Four bosons in a double well, in one dimension

Four bosons (ħ = m = 1) move in the continuum on the whole line, in the potential v(x) = −4 exp(−(x + 1.5)²) − 4.5 exp(−(x − 1.5)²). They have the Rydberg-dressed repulsion w(r) = 0.5/[1 + (r/2)⁶]. E is the lowest level, and E′ the second level.

Bounds, including those on v and orbital energies, are rounded outwards (lower ones down, upper ones up). Gaps come from the printed numbers.

Cutting the line at ±7 with Neumann conditions can only lower E, and v ≥ −0.001 outside. With one, two, three or four particles out there, their repulsion dropped and the rest bounded as below, the energy is at least −8.545 − 0.001 = −8.546, −5.940 − 2 × 0.001 = −5.942, −3.199 − 3 × 0.001 = −3.202 or −4 × 0.001 = −0.004. So a lower bound for |x| < 7 holds on the whole line, up to −8.546.

Inside the cuts, orbitals 1 to 3 have energies of at least −3.199, −2.784, −1.157. Dropping w gives E ≥ −4 × 3.199 = −12.796.

A preliminary trial state gives E ≤ −10.73. Bazley's inequality w ≥ P[P(w + c)⁻¹P]⁻¹P − c holds for any projection P and shift c > 0. If P keeps the orbital products with energy under the cutoff −10.73 + 6c, all others stay at or above −10.73, and a finite matrix gives the bound. Projected singly, the pairs in the orbitals (1,1,1,1), even or odd under exchange, would trade means for harmonic means:
pair | number | ⟨w⟩ | 1/⟨1/(w + 0.1)⟩ − 0.1
(1,1) even | 6 | 0.489 | 0.477
First order is about −12.796 + 6 × 0.489 ≈ −9.862. The cutoff −10.13 keeps eight states and gives −10.790. The best trial state's main configurations in the first eight orbitals have these uncertified weights.
orbitals | energy | in that matrix's lowest state | in the best trial state
(1,1,1,2) | −3 × 3.199 − 2.784 = −12.381 | 0.3878 | 0.6006
(1,1,2,2) | −2 × 3.199 − 2 × 2.784 = −11.966 | 0.5819 | 0.3673
(1,1,1,1) | −4 × 3.199 = −12.796 | 0.0088 | 0.0152
(1,1,2,3) | −2 × 3.199 − 2.784 − 1.157 = −10.339 | 0.0084 | 0.0051
(1,2,2,2) | −3.199 − 3 × 2.784 = −11.551 | 0.0109 | 0.0046
(1,1,1,3) | −3 × 3.199 − 1.157 = −10.754 | 0.0016 | 0.0029
(1,2,2,3) | −3.199 − 2 × 2.784 − 1.157 = −9.924 | left out | 0.0018
all others | – | 0.0006 | 0.0025

Rayleigh–Ritz with walls at ±7 gives upper bounds, and gaps are relative to w's effect, 2.06.
c | cutoff | Neumann states | lower | upper | gap | time
0.1 | −10.13 | 8 | −10.790 | −10.728 | 3.0% | 50 ms
0.3 | −8.93 | 20 | −10.752 | −10.734 | 0.87% | 60 ms
0.7 | −6.53 | 72 | −10.7375 | −10.7351 | 0.12% | 80 ms
1 | −4.73 | 174 | −10.73610 | −10.73540 | 0.034% | 0.18 s
1.5 | −1.73 | 556 | −10.73566 | −10.73547 | 0.0092% | 0.28 s
2 | 1.27 | 1370 | −10.735563 | −10.735488 | 0.0036% | 1.9 s
With fewer states, Neumann cuts at ±2 give −12.644 inside but only −14.203 outside, and walls there give −7.283. Neumann cuts at ±4 give −10.737 inside and −8.554 outside, and walls there give −10.734. Altogether −10.735563 ≤ E ≤ −10.735488.

The same method encloses the other states.
state | bound without w (inside the cuts) | main orbitals and weight | lower | upper | minus E
second level | −12.381 | (1,1,2,2), 61% | −10.632836 | −10.632761 | [0.102652, 0.102802]
third level | −11.966 | (1,2,2,2), 97% | −9.85899 | −9.85879 | [0.876498, 0.876773]

Other repulsions give:
w | E | E′ − E
0.05/[1 + (r/2)⁶] | [−12.50132, −12.50131] | [0.29597, 0.29600]
0.125/[1 + (r/2)⁶] | [−12.07187, −12.07184] | [0.13441, 0.13447]
0.25/[1 + (r/2)⁶] | [−11.54640, −11.54633] | [0.22802, 0.22816]
0.75/[1 + (r/2)⁶] | [−10.07324, −10.07287] | [0.23617, 0.23764]